Casimir inequalities for the spin-1 Heisenberg J₁–J₄ chain

Each site n ∈ ℤ has a spin Sₙ of length 1 (ħ = 1), and

H = Σₙ [Sₙ·Sₙ₊₁ − Sₙ·Sₙ₊₄].

Bound the ground-state energy per site, e, in exact rationals by adding angular momenta.

Bounds and percentage ranges are rounded outwards (lower ends down, upper ends up). The gap and percentages come from the printed bounds.

Averaged over n, let x = ⟨Sₙ·Sₙ₊₁⟩ and y = ⟨Sₙ·Sₙ₊₄⟩, so that e = x − y. A block here is two groups of spins, with one coupling inside each and one between them. The pairs in a group of total length A add up to [A(A + 1) − Σs(s + 1)]/2, and groups of lengths A ≥ B have a scalar product in [−B(A + 1), AB]. A block's lowest level is a linear inequality on the means, and a linear program combines these.

Single bonds give x ≥ −2 and y ≤ 1, so e ≥ −2 − 1 = −3.

Blocks of three spins:
- S₂·(S₁ + S₃) ≥ −1×(2 + 1), so x ≥ −3/2 (the last optimum had −2).
Then e = x − y ≥ −3/2 − 1 = −5/2 = −2.5. An optimal point is x = −3/2, y = 1. Such blocks of four, five or six gain nothing in x and y alone.

All two-group blocks of up to six among nine consecutive spins, with 8 unknowns, stay at −5/2.

From above, take products of blocks in which two groups at full length are coupled to their least total spin. The projection theorem gives the moments, and a bond between blocks has their product. Periods of 1, 2, 3, 4 and 6 sites were searched.
- Single spins, repeated every two sites: point S₁ up and S₂ down. Then x = −1 and y = 1, so e ≤ −2.
- Pairs: nothing lower was found.
- Up to four spins: nothing lower was found.

Numerically, weighted clusters of 8 spins certify e ≥ −2.305 (1 s), and a matrix-product state of bond dimension 32 certifies e ≤ −2.196 (1 s). The gap between the rational bounds −5/2 and −2 is 0.500, about 23% of |e| ≈ 2.196. By the numerical bounds, the rational lower bound's own error is 39 to 61% of that gap.

The matrix-product state has x = −1.274 and y = 0.923 (uncertified). Its excess over −5/2, which includes its own error, is the sum of each inequality's slack times its multiplier:

inequality | slack | multiplier | product
x ≥ −3/2 | 0.226 | 1 | 0.226
y ≤ 1 | 0.077 | 1 | 0.077

These products, from the rounded means, add up to 0.303.